Concavity in a coupling for a lattice exciton on two triangles that share a side

The bonds ⟨ij⟩ are 1–2, 1–3, 2–3, 2–4, 3–4. An electron hops with amplitude −t and a hole with −t′. They have energy U on the same site and V on bonded sites. Bound the lowest eigenvalue E(U) over the whole range given, and at its midpoint the ground-state mean O of dH/dU, which is the projector on sharing a site.
  (a) t = 3; t′ = 2; V = 0; −4 ≤ U ≤ −2
  (b) t = 2; t′ = 2; V = −1; −7 ≤ U ≤ −1
  (c) t = 1; t′ = 2; V = −1; −13 ≤ U ≤ −11
  (d) t = 1; t′ = 2; V = 0; −3 ≤ U ≤ −1

Bounds are rounded outwards (lower ones down, upper ones up). Percentages come from the rounded numbers as printed.

(a) Let ψ depend on the particles' sites, in the order named. No off-diagonal element is positive, so by Perron–Frobenius some ground state is nonnegative and has every symmetry. Up to the site permutations (1 4) and (2 3), the amplitudes (with their weights) are ψ₁ on [1,1] (2), ψ₂ on [1,2] (4), ψ₃ on [1,4] (2), ψ₄ on [2,1] (4), ψ₅ on [2,2] (2), ψ₆ on [2,3] (2). The weight w counts the configurations that share an amplitude. H is symmetric for the squared norm Σ wψ², and ⟨H⟩ = Σ wψ(Hψ)/Σ wψ². On the amplitudes, H acts as
  (Hψ)₁ = Uψ₁ − 4ψ₂ − 6ψ₄
  (Hψ)₂ = −2ψ₁ − 2ψ₂ − 2ψ₃ − 3ψ₅ − 3ψ₆
  (Hψ)₃ = −4ψ₂ − 6ψ₄
  (Hψ)₄ = −3ψ₁ − 3ψ₃ − 3ψ₄ − 2ψ₅ − 2ψ₆
  (Hψ)₅ = −6ψ₂ − 4ψ₄ + Uψ₅ − 5ψ₆
  (Hψ)₆ = −6ψ₂ − 4ψ₄ − 5ψ₅

For any positive ψ, the lowest level is a weighted average of the entry-by-entry ratios Hψ/ψ, as the overlap of ψ with that nonnegative ground state shows. So the least ratio is a lower bound (Barta). Barta's bound at the two ends:
  at U = −4, ψ = (32, 33, 23, 32, 53, 42) gives Hψ = (−452, −461, −324, −451, −748, −591) and E ≥ −113/8 ≥ −14.13
  at U = −2, ψ = (28, 32, 24, 32, 46, 41) gives Hψ = (−376, −429, −320, −426, −617, −550) and E ≥ −94/7 ≥ −13.43
A minimum of linear functions is concave, so in between E lies above the chord through these bounds: E ≥ −12.73 + 0.35U.

The trial state (9, 10, 7, 10, 15, 13) gives
  E ≤ [−1800 − 5440 − 1400 − 5360 − 4950 − 4550 + (162 + 450)U]/(162 + 400 + 98 + 400 + 450 + 338) = (−23500 + 612U)/1848,
so −13.780 ≤ E(−3) ≤ −13.7. The midpoint's ground state is a trial state at both ends, so E(midpoint ± s) ≤ E(midpoint) ± sO. Thus (−13.43 + 13.7) ≤ O ≤ (−13.7 + 14.13), or 0.270 ≤ O ≤ 0.430. Numerically (uncertified) E(−3) ≈ −13.715 and O ≈ 0.343, so the range is 47% of |O|.

(b) Now
  (Hψ)₁ = Uψ₁ − 4ψ₂ − 4ψ₄
  (Hψ)₂ = −2ψ₁ − 3ψ₂ − 2ψ₃ − 2ψ₅ − 2ψ₆
  (Hψ)₃ = −4ψ₂ − 4ψ₄
  (Hψ)₄ = −2ψ₁ − 2ψ₃ − 3ψ₄ − 2ψ₅ − 2ψ₆
  (Hψ)₅ = −4ψ₂ − 4ψ₄ + Uψ₅ − 4ψ₆
  (Hψ)₆ = −4ψ₂ − 4ψ₄ − 4ψ₅ − ψ₆

Barta's bound at the two ends:
  at U = −7, ψ = (25, 20, 12, 20, 41, 26) gives Hψ = (−335, −268, −160, −268, −551, −350) and E ≥ −175/13 ≥ −13.47
  at U = −1, ψ = (30, 38, 28, 38, 49, 49) gives Hψ = (−334, −426, −304, −426, −549, −549) and E ≥ −213/19 ≥ −11.22
The chord gives E ≥ −10.845 + 0.375U.

The trial state (3, 3, 2, 3, 5, 4) gives
  E ≤ [−144 − 444 − 96 − 444 − 400 − 384 + (18 + 50)U]/(18 + 36 + 8 + 36 + 50 + 32) = (−1912 + 68U)/180,
so −12.345 ≤ E(−4) ≤ −12.13. The ends then give (−11.22 + 12.13)/3 ≤ O ≤ (−12.13 + 13.47)/3, or 0.303 ≤ O ≤ 0.447. Numerically E(−4) ≈ −12.135 and O ≈ 0.370, so the range is 39% of |O|.

(c) Now
  (Hψ)₁ = Uψ₁ − 4ψ₂ − 2ψ₄
  (Hψ)₂ = −2ψ₁ − 3ψ₂ − 2ψ₃ − ψ₅ − ψ₆
  (Hψ)₃ = −4ψ₂ − 2ψ₄
  (Hψ)₄ = −ψ₁ − ψ₃ − 2ψ₄ − 2ψ₅ − 2ψ₆
  (Hψ)₅ = −2ψ₂ − 4ψ₄ + Uψ₅ − 3ψ₆
  (Hψ)₆ = −2ψ₂ − 4ψ₄ − 3ψ₅ − ψ₆

Barta's bound at the two ends:
  at U = −13, ψ = (19, 7, 3, 8, 32, 10) gives Hψ = (−291, −107, −44, −122, −492, −152) and E ≥ −123/8 ≥ −15.38
  at U = −11, ψ = (34, 15, 7, 17, 57, 21) gives Hψ = (−468, −205, −94, −231, −788, −290) and E ≥ −788/57 ≥ −13.83
The chord gives E ≥ −5.305 + 0.775U.

The trial state (7, 3, 1, 3, 12, 4) gives
  E ≤ [−252 − 492 − 36 − 552 − 720 − 464 + (98 + 288)U]/(98 + 36 + 2 + 36 + 288 + 32) = (−2516 + 386U)/492,
so −14.605 ≤ E(−12) ≤ −14.52. The ends then give (−13.83 + 14.52) ≤ O ≤ (−14.52 + 15.38), or 0.690 ≤ O ≤ 0.860. Numerically E(−12) ≈ −14.540 and O ≈ 0.781, so the range is 22% of |O|.

(d) Now
  (Hψ)₁ = Uψ₁ − 4ψ₂ − 2ψ₄
  (Hψ)₂ = −2ψ₁ − 2ψ₂ − 2ψ₃ − ψ₅ − ψ₆
  (Hψ)₃ = −4ψ₂ − 2ψ₄
  (Hψ)₄ = −ψ₁ − ψ₃ − ψ₄ − 2ψ₅ − 2ψ₆
  (Hψ)₅ = −2ψ₂ − 4ψ₄ + Uψ₅ − 3ψ₆
  (Hψ)₆ = −2ψ₂ − 4ψ₄ − 3ψ₅

Barta's bound at the two ends:
  at U = −3, ψ = (29, 27, 19, 28, 48, 36) gives Hψ = (−251, −234, −164, −244, −418, −310) and E ≥ −61/7 ≥ −8.72
  at U = −1, ψ = (28, 32, 24, 32, 45, 41) gives Hψ = (−220, −254, −192, −256, −360, −327) and E ≥ −8
The chord gives E ≥ −7.64 + 0.36U.

The trial state (7, 7, 5, 7, 11, 9) gives
  E ≤ [−588 − 1624 − 420 − 1652 − 1518 − 1350 + (98 + 242)U]/(98 + 196 + 50 + 196 + 242 + 162) = (−7152 + 340U)/944,
so −8.360 ≤ E(−2) ≤ −8.29. The ends then give (−8 + 8.29) ≤ O ≤ (−8.29 + 8.72), or 0.290 ≤ O ≤ 0.430. Numerically E(−2) ≈ −8.299 and O ≈ 0.353, so the range is 40% of |O|.